Building the Kantorovich potential of seven electrons on 13 sites of a square lattice

A finite lattice model has seven electrons, at most one per site. The sites are A (0,0), B (1,0), C (2,0), D (3,0), E (1,1), F (2,1), G (3,1), H (4,1), J (0,2), K (1,2), L (2,2), M (3,2), P (0,3):

  A B C D
    E F G H
  J K L M
  P

The Coulomb pair energy 36/r is rounded to w = 36, 25, 18, 16, 13, 12, 11, 10, 9, 8, 8 at squared distances r² = 1, 2, 4, 5, 8, 9, 10, 13, 17, 18, 20. The mean occupations are ρ = A 0.2, B 0.4, C 0.8, D 0.8, E 0.8, F 0.8, G 0.4, H 0.2, J 0.8, K 0.6, L 0.4, M 0.2, P 0.6. A plan is a mixture of configurations (lists of occupied sites) with these means, and V is the least mean repulsion of any plan. No quantum state with these occupations has less.

The pair energies are
   B  C  D  E  F  G  H  J  K  L  M  P
A 36 18 12 25 16 11  9 18 16 13 10 12
B    36 18 36 25 16 11 16 18 16 13 11
C       36 25 36 25 16 13 16 18 16 10
D          16 25 36 25 10 13 16 18  8
E             36 18 12 25 36 25 16 16
F                36 18 16 25 36 25 13
G                   36 11 16 25 36 10
H                       9 11 16 25  8
J                         36 18 12 36
K                            36 18 25
L                               36 16
M                                  11

Given any potential u on the sites, call a configuration's repulsion minus its sum of u its net energy. If c is the lowest of the 1716 net energies, averaging gives V ≥ c + Σ u_i ρ_i. Start from the Hartree potential Σ_{j≠i} w_ij ρ_j, rounded: u = A 116, B 147, C 145, D 121, E 155, F 164, G 149, H 107, J 120, K 153, L 151, M 128, P 102. The lowest are ABCGKLP, ABDFKMP, with c = 400 − 116 − 147 − 145 − 149 − 153 − 151 − 102 = −563, so V ≥ −563 + 966 = 403.

If every lowest configuration has at most k electrons in a set S, but ρ(S) > k, raising u on S by δ gains δ(ρ(S) − k), until a fuller configuration ties. Each step scans many sets for an S with a large gain. It lists the configurations that are lowest, then one that ties with them soonest and its present net energy.
1. S = CDEFJP has ρ = 4.6 but gets at most 3 from ABCGKLP, ABDFKMP. ACDFKMP has 4 there, at 379 − 116 − 145 − 121 − 164 − 153 − 128 − 102 = −550, so δ = 13. Now u = (116, 147, 158, 134, 168, 177, 149, 107, 133, 153, 151, 128, 115), c = −602, V ≥ 423.8.
2. S = CDEFGHJK has ρ = 5.2 but gets at most 4 from ABDFKMP, ACDFKMP, ACEGJLP. ACEGHJL has 5 there, at 386 − 116 − 158 − 168 − 149 − 107 − 133 − 151 = −596, so δ = 6. Now u = (116, 147, 164, 140, 174, 183, 155, 113, 139, 159, 151, 128, 115), c = −626, V ≥ 431.
3. S = ABCDEFJKLP has ρ = 6.2 but gets at most 6 from ACDFKMP, ACEGHJL, ACEGJLP. ACDEFKP has 7 there, at 435 − 116 − 164 − 140 − 174 − 183 − 159 − 115 = −616, so δ = 10. Now u = (126, 157, 174, 150, 184, 193, 155, 113, 149, 169, 161, 128, 125), c = −686, V ≥ 433.
4. S = BCDEFGJK has ρ = 5.4 but gets at most 5 from ACDEFKP, ACDFKMP, ACEGJLP, CDEFJLP. BDEFGKP has 6 there, at 453 − 157 − 150 − 184 − 193 − 155 − 169 − 125 = −680, so δ = 6. Now u = (126, 163, 180, 156, 190, 199, 161, 113, 155, 175, 161, 128, 125), c = −716, V ≥ 435.4.
5. S = CGHJK has ρ = 2.8 but gets 2 from ACDEFKP, BDEFGKP, CDEFJLP. ACDEGJL has 3 there, at 414 − 126 − 180 − 156 − 190 − 161 − 155 − 161 = −715, so δ = 1. Now u = (126, 163, 181, 156, 190, 199, 162, 114, 156, 176, 161, 128, 125), c = −718, V ≥ 436.2.
6. S = H has ρ = 0.2 but gets none from ACDEFKP, ACDEGJL, ACEFGKP, BCDFJKM, BDEFGJK, BDEFGKP, CDEFJLP, CDEGJLP. BDEFHJK has 1 there, at 437 − 163 − 156 − 190 − 199 − 114 − 156 − 176 = −717, so δ = 1. Now u = (126, 163, 181, 156, 190, 199, 162, 115, 156, 176, 161, 128, 125), c = −718, V ≥ 436.4.

The lowest configurations can now be mixed into ρ, and such a plan attains the bound:
probability | configuration | repulsion | sum of u
0.2 | ACEFGKP | 441 | 1159
0.2 | BCDFJKM | 441 | 1159
0.2 | BDEFHJK | 437 | 1155
0.2 | CDEFJLP | 450 | 1168
0.2 | CDEGJLP | 413 | 1131
Hence V = 0.2·441 + 0.2·441 + 0.2·437 + 0.2·450 + 0.2·413 = 436.4, which is 46.92 below the mean field, Σ_{i<j} w_ij ρ_i ρ_j = 483.32. Relative to that 46.92, the gap was 71% initially, 27% after step 1, 7.2% after step 3 and 0.43% after step 5.

An error in the potential leaves the bound valid, at this price:
change | a lowest configuration | change in c | change in Σ u_i ρ_i | loss
u_C + 5 | ACDEFKP | −5 | 4 | 1
u_C − 5 | BDEFGJK | 0 | −4 | 4
u_F + 5 | ACDEFKP | −5 | 4 | 1
u_F − 5 | ACDEGJL | 0 | −4 | 4
u_P + 5 | ACDEFKP | −5 | 3 | 2
u_P − 5 | ACDEGJL | 0 | −3 | 3
u_L + 5 | ACDEGJL | −5 | 2 | 3
u_L − 5 | ACDEFKP | 0 | −2 | 2